Testing second-order perturbation theory for a sextic potential on the line

(a) A particle on the line has H = −d²/dx² + V with V = x⁶/12 − x⁴/10 + x² (ħ²/2m = 1). E₀ is its lowest energy. Let C be the energy through second order in P = x⁶/12 − x⁴/10. First order is too high and the second-order term is negative, which suggests E₀ ≥ C. Prove or refute this.
(b) As in (a), with V = x⁶/12 − x⁴/2 + x² and P = x⁶/12 − x⁴/2.

Bounds are rounded outwards (lower ones down, upper ones up), and in the proof C is rounded towards E₀. Gaps and percentages come from the rounded numbers as printed.

(a) The ground state has no node, so work among even states. By symmetry all formulas are written for x > 0.

Without P the state is φ = e^(−x²/2), at energy 1. Averaging over the normalized φ², ⟨xⁿ⁺²⟩/⟨xⁿ⟩ = (n + 1)/2, so ⟨x²⟩ = 1/2, ⟨x⁴⟩ = 3/4, ⟨x⁶⟩ = 15/8, ⟨x⁸⟩ = 105/16, ⟨x¹⁰⟩ = 945/32 and ⟨x¹²⟩ = 10395/64. Then the first order is ⟨x⁶/12 − x⁴/10⟩ = 5/32 − 3/40 = 13/160. The correction gφ solves −g″ + 2xg′ = −x⁶/12 + x⁴/10 + 13/160, and matching powers gives g = −x⁶/144 − 13x⁴/960 − 13x²/320. The second order is
  ⟨g(P − 13/160)⟩ = ⟨−x¹²/1728 − x¹⁰/2304 − 13x⁸/6400 + 533x⁶/115200 + 169x⁴/153600 + 169x²/51200⟩ = −385/4096 − 105/8192 − 273/20480 + 533/61440 + 169/204800 + 169/102400 = −16741/153600
so C = 1 + 13/160 − 16741/153600 < 0.9723.

For real W(x), integrating ‖ψ′ + Wψ‖² by parts gives H = A†A + U, with A = d/dx + W and U = V + W′ − W² (W(0) = 0 leaves no boundary term). As A†A ≥ 0, E₀ ≥ inf U, and a number lies under U if the difference can be written with no negative term. With W = ax, U = x⁶/12 − x⁴/10 + (1 − a²)x² + a, and inf U is largest near a = 0.985. For W = 49x/50,
  W′ = 49/50 and W² = 2401x²/2500
  U = x⁶/12 − x⁴/10 + 99x²/2500 + 49/50
  U − 49/50 = x⁶/12 − x⁴/10 + 99x²/2500 = (1/12)x²(x² − 3/5)² + 6x²/625 ≥ 0
so E₀ ≥ 49/50 = 0.98. That exceeds C, so the claim is true here.

Upper bound. The mean energy of any trial state is at least E₀. The state ψ = e^(−ax²/2) has ⟨xⁿ⁺²⟩/⟨xⁿ⟩ = (n + 1)/(2a), and kinetic energy a/2. So ⟨H⟩ = a/2 + 5/(32a³) − 3/(40a²) + 1/(2a), which has a minimum near a = 1.19, and a = 5/4 gives E₀ ≤ 5/8 + 2/25 − 6/125 + 2/5 = 1057/1000 = 1.057.

A more flexible state does better. Take ψ = (1 + 5x²/12)φ with φ = e^(−7x²/8), so that ψ′/φ = −35x³/48 − 11x/12. Averaging over the normalized φ², ⟨xⁿ⁺²⟩/⟨xⁿ⟩ = 2(n + 1)/7, so ⟨x²⟩ = 2/7, ⟨x⁴⟩ = 12/49, ⟨x⁶⟩ = 120/343, ⟨x⁸⟩ = 240/343 and ⟨x¹⁰⟩ = 4320/2401. Then
  norm = ⟨25x⁴/144 + 5x²/6 + 1⟩ = 25/588 + 5/21 + 1 = 251/196
  kinetic = ⟨1225x⁶/2304 + 385x⁴/288 + 121x²/144⟩ = 125/672 + 55/168 + 121/504 = 217/288
  potential = ⟨25x¹⁰/1728 + 5x⁸/96 + 25x⁶/144 + 11x⁴/15 + x²⟩ = 125/4802 + 25/686 + 125/2058 + 44/245 + 2/7 = 42391/72030
and E₀ ≤ (217/288 + 42391/72030)/(251/196) < 1.0480.

So 0.9800 ≤ E₀ ≤ 1.0480, a gap of 6.5% of the zero-point energy. Numerically (uncertified) E₀ ≈ 1.04606. On the same scale the lower bound misses it by 6.3%, and the upper bounds 1.0570 and 1.0480 by 1.0% and 0.19%. C ≈ 0.97226 lies below the numerical E₀ by 7.1% of that scale.

(b) Without P the state is φ = e^(−x²/2), at energy 1. Averaging over the normalized φ², ⟨xⁿ⁺²⟩/⟨xⁿ⟩ = (n + 1)/2, so ⟨x²⟩ = 1/2, ⟨x⁴⟩ = 3/4, ⟨x⁶⟩ = 15/8, ⟨x⁸⟩ = 105/16, ⟨x¹⁰⟩ = 945/32 and ⟨x¹²⟩ = 10395/64. Then the first order is ⟨x⁶/12 − x⁴/2⟩ = 5/32 − 3/8 = −7/32. The correction gφ solves −g″ + 2xg′ = −x⁶/12 + x⁴/2 − 7/32, and matching powers gives g = −x⁶/144 + 7x⁴/192 + 7x²/64. The second order is
  ⟨g(P + 7/32)⟩ = ⟨−x¹²/1728 + 5x¹⁰/768 − 7x⁸/768 − 259x⁶/4608 + 49x⁴/6144 + 49x²/2048⟩ = −385/4096 + 1575/8192 − 245/4096 − 1295/12288 + 49/8192 + 49/4096 = −301/6144
so C = 1 − 7/32 − 301/6144 = 4499/6144 > 0.7322.

Take ψ = (1 + x²/3)φ with φ = e^(−7x²/12), so that ψ′/φ = −7x³/18 − x/2. Averaging over the normalized φ², ⟨xⁿ⁺²⟩/⟨xⁿ⟩ = 3(n + 1)/7, so ⟨x²⟩ = 3/7, ⟨x⁴⟩ = 27/49, ⟨x⁶⟩ = 405/343 and ⟨x¹⁰⟩ = 32805/2401. Then
  norm = ⟨x⁴/9 + 2x²/3 + 1⟩ = 3/49 + 2/7 + 1 = 66/49
  kinetic = ⟨49x⁶/324 + 7x⁴/18 + x²/4⟩ = 5/28 + 3/14 + 3/28 = 1/2
  potential = ⟨x¹⁰/108 − 5x⁶/36 + x⁴/6 + x²⟩ = 1215/9604 − 225/1372 + 9/98 + 3/7 = 2319/4802
and E₀ ≤ (1/2 + 2319/4802)/(66/49) = 1180/1617 < 0.7298. That is less than C, so the claim is false.

A valid lower bound. With W = ax, U = x⁶/12 − x⁴/2 + (1 − a²)x² + a, and inf U is largest near a = 0.500. For W = x/2,
  W′ = 1/2 and W² = x²/4
  U = x⁶/12 − x⁴/2 + 3x²/4 + 1/2
  U − 1/2 = x⁶/12 − x⁴/2 + 3x²/4 = (1/12)x²(x² − 3)² ≥ 0
so E₀ ≥ 1/2 = 0.5.

So 0.5000 ≤ E₀ ≤ 0.7298, a gap of 32% of the zero-point energy. Numerically (uncertified) E₀ ≈ 0.71685. On the same scale the lower bound misses it by 30%, and the upper by 1.8%. C ≈ 0.73226 lies above the numerical E₀ by 2.1% of that scale.